Relaxation rate of a birth–death process with stimulated and spontaneous emission

A count n = 0, 1, 2, … rises by one at rate b(n) = 2(n + 1) (stimulated and spontaneous emission) and falls by one at rate d(n) = 4n + 8n²/(n² + 1) (decay + sigmoidal predation). Bound the generator's gap Δ, with no cut-off on n.

Bounds are rounded outwards (lower ones down, upper ones up), and the constant B in Hardy's inequality is rounded up. Percentages come from the printed bounds.

For any observable f, the differences f(n+1) − f(n) decay under a tridiagonal matrix whose row n is −d(n), a(n) = b(n) + d(n+1), −b(n+1). Constants drop out, so its lowest level is Δ. A positive trial vector with successive ratios v(n) gives Chen's Barta-type bound Δ ≥ inf κ(n), κ = a(n) − d(n)/v(n−1) − b(n+1)v(n).
With v = 1, κ = (2n⁴ + 4n³ + 6n² + 20n + 12)/[(n² + 1)(n² + 2n + 2)], and runs 6, 4.4, 2.8, 198/85, 2.16, 2.09, …. Its infimum is the limit n → ∞, so Δ ≥ 2.
With v = 4/3, κ = (n⁵ + 10n⁴ + 19n³ + 20n² + 54n + 28)/[3(n² + 1)(n² + 2n + 2)], and runs 14/3, 4.4, 56/15, 3.80, 4.05, 4.35, …. Its least value is at n = 2, so Δ ≥ 56/15.

From π(n+1)/π(n) = b(n)/d(n+1), the equilibrium π runs 0.739, 0.185, 0.051, 0.016, 0.0055, …, with median 0. Hardy's inequality gives Δ ≥ 1/(4B), where B is the largest product of a tail's probability and the resistance Σ1/(πb) between it and the median. From the unrounded π, the largest is 0.261 × 0.676 for n ≥ 1. So Δ ≥ 1/(4 × 0.177) ≥ 1.41.

To force κ ≥ x, take p(n) = b(n+1)v(n) from the pivots p(n) = a(n) − x − b(n)d(n)/p(n−1). Long values of b, d and a are shown to five digits, but used unrounded:
n | b | d | a | p at x = 4.3, rounded down | at 4.4, up
0 | 2 | 0 | 10 | 5.7 | 5.6
1 | 4 | 8 | 18.4 | 8.485 | 8.286
2 | 6 | 14.4 | 25.2 | 10.71 | 10.38
3 | 8 | 19.2 | 536/17 | 12.88 | 12.34
4 | 10 | 400/17 | 490/13 | 15.12 | 14.23
5 | 12 | 360/13 | 1620/37 | 17.5 | 16.04
6 | 14 | 1176/37 | 49.84 | – | 17.7
7 | 16 | 35.84 | 3632/65 | – | 19.08
8 | 18 | 2592/65 | 2538/41 | – | 19.89
9 | 20 | 1800/41 | 6860/101 | – | 19.38
10 | 22 | 4840/101 | 4510/61 | – | 15.14
11 | 24 | 3168/61 | 79.945 | – | −6.781
As p(5) ≥ (5/4)b(6), continue with v = 5/4. Then κ(6 + j) − 4.3 ≥ (3j⁵ + 79j⁴ + 791j³ + 3593j² + 6604j + 2090)/[10(j² + 12j + 37)(j² + 14j + 50)] ≥ 0, so Δ ≥ 4.3. The pivot −6.781 shows that a finite block has a level at or below 4.4, so Δ ≤ 4.4.

The same two tests, with x optimized:
pivots kept | tail v | Δ ≥ | Δ ≤ | width over the best upper bound | seconds
3 | 11/8 | 3.81 | 5.97 | 49% | 0.1
7 | 6/5 | 4.343 | 4.62 | 6.3% | 0.1
10 | 8/7 | 4.3657 | 4.434 | 1.6% | 0.1
14 | 11/10 | 4.37031 | 4.3793 | 0.21% | 0.1
17 | 11/10 | 4.37056 | 4.3725 | 0.044% | 0.1
21 | 11/10 | 4.37067 | 4.37088 | 0.0048% | 0.1
24 | 11/10 | 4.37069 | 4.37073 | <0.001% | 0.09

So 4.37069 ≤ Δ ≤ 4.37073, a width of under 0.001% of the upper bound. Hardy reaches 32% of that bound, and v = 4/3 reaches 85%. The test function n has ⟨b⟩/Var n ≈ 2.75/0.586, about 1.07 times that bound (uncertified).